Certified bond orders and charges of a six-site cluster with nine bonds in the attractive Hubbard model

The six sites have one orbital each, and the nine bonds are 1–2–3–4–5–6, 1–4, 1–5, 2–5 and 3–5. The Hamiltonian is H = −Σ tᵢⱼhᵢⱼ + U Σ nᵢ↑nᵢ↓, where hᵢⱼ = Σσ (c†ᵢσ cⱼσ + h.c.) hops along a bond. The hopping tᵢⱼ is −0.5 on 1–5, 2–5, 3–5 and 4–5, and −1 on the other bonds, with U = −2.

Consider the lowest state of this finite lattice model with four electrons and total spin S = Sᶻ = 0, or the equal mixture if there are several. We bound its expectation values of 10 local operators X, such as h₁₅, n₅, n₁↑n₁↓ and S₅·S₆. A bond's order is ⟨hᵢⱼ⟩/2.

Bounds are rounded outwards (lower ones down, upper ones up). Ratios and percentages come from the printed numbers.

The one-electron levels are −2, −1.170, 0 (twice), 0.689 and 2.481, so four free electrons close a shell below a gap of 1.170. A numerical eigenvector of spin 0 over 225 determinants shows that the lowest singlet has ⟨H⟩ ≤ −8.2188, against −7.8812 for the best determinant found, a correlation energy of 0.3376. So that singlet's ⟨X⟩ lies between the least and greatest values over all moments that obey its ceiling on ⟨H⟩, make ⟨A†B⟩ a positive semidefinite matrix, and have ⟨A†Z⟩ = 0 for Z = Σnᵢ − 4 and the total Sᶻ and S⁺. They are also invariant under spin rotations and the eight permutations of the sites that preserve H. A and B run over 1, cᵢσ, nᵢ, nᵢ↑nᵢ↓, cᵢ↑cᵢ↓ and the spins Sᵢ and the families below, together with adjoints, spin-rotated images and i ↔ j.

level | added | moments | ⟨H⟩ ≥ | room under the ceiling | room/correlation energy | seconds for all X
1 | nᵢ↓cᵢ↑ on the 6 sites | 52 | −8.3510 | 0.1322 | 39% | 0.9
2 | c†ⱼ↓cᵢ↑cᵢ↓ on the 9 bonds; nᵢcⱼ↑ on the 9 bonds | 151 | −8.2272 | 0.0084 | 2.5% | 1.8
3 | c†ᵢσ cⱼσ′ and cᵢσ cⱼσ′ on the 9 bonds; c†ₖ↓cᵢ↑cᵢ↓ on the 6 pairs i, k two bonds apart; nᵢcₖ↑ on the 6 pairs i, k two bonds apart | 246 | −8.2205 | 0.0017 | 0.50% | 3.8
4 | stationarity conditions, ⟨[H, A†B]⟩ = 0, true of any eigenstate, for A and B of the form cᵢ↑ or nᵢ↓cᵢ↑ | 250 | −8.2204 | 0.0016 | 0.47% | 3.8

Each end of each interval on ⟨X⟩ has its own verified certificate.

X | free electrons | level 1 | level 2 | level 3 | level 4 | symmetry-averaged trial state
h₁₂ | −0.946 | [−0.99, −0.77] | [−0.933, −0.879] | [−0.9159, −0.8933] | [−0.9070, −0.9019] | −0.9057
h₁₅ | −0.345 | [−0.55, −0.09] | [−0.382, −0.266] | [−0.3492, −0.2983] | [−0.3293, −0.3185] | −0.3225
h₅₆ | −1.868 | [−1.89, −1.03] | [−1.74, −1.53] | [−1.7039, −1.6193] | [−1.6695, −1.6526] | −1.6654
h₁₅ − h₅₆ | 1.523 | [0.59, 1.70] | [1.17, 1.45] | [1.2781, 1.3977] | [1.3240, 1.3507] | 1.3429
n₁ | 0.527 | [0.498, 0.674] | [0.517, 0.543] | [0.5195, 0.5269] | [0.5215, 0.5253] | 0.5225
n₅ | 1.093 | [0.58, 1.56] | [1.08, 1.33] | [1.1659, 1.2725] | [1.2149, 1.2244] | 1.2214
n₁↑n₁↓ | 0.069 | [0.096, 0.233] | [0.110, 0.137] | [0.1142, 0.1244] | [0.1179, 0.1211] | 0.1186
n₅↑n₅↓ | 0.299 | [0.17, 0.67] | [0.386, 0.519] | [0.4287, 0.4869] | [0.4553, 0.4609] | 0.4584
S₁·S₅ | −0.011 | [−0.156, 0.012] | [−0.124, −0.001] | [−0.0128, −0.0092] | [−0.0116, −0.0104] | −0.0110
S₅·S₆ | −0.327 | [−0.31, 0.31] | [−0.25, 0.25] | [−0.1972, −0.1719] | [−0.1856, −0.1825] | −0.1846

Level 1 proves that ⟨h₁₅⟩ > ⟨h₅₆⟩, that the interaction raises ⟨n₁↑n₁↓⟩ and that the interaction raises ⟨S₅·S₆⟩. Subtracting level 4's intervals of h₁₅ and h₅₆ would give [1.3233, 1.3510], 1.04 times as wide as bounding the difference itself.

A worse trial state raises the ceiling. At level 3 the interval for h₅₆ then grows like this:

ceiling raised by | room | interval | width/√room
0 | 0.0017 | [−1.7039, −1.6193] | 2.1
0.002 | 0.0037 | [−1.7231, −1.5966] | 2.1
0.005 | 0.0067 | [−1.7427, −1.5717] | 2.1
0.02 | 0.0217 | [−1.7984, −1.4899] | 2.1

From the first row to the third, the width goes as the room to the power 0.51, near the ½ expected if the least energy at fixed ⟨X⟩ is quadratic in ⟨X⟩.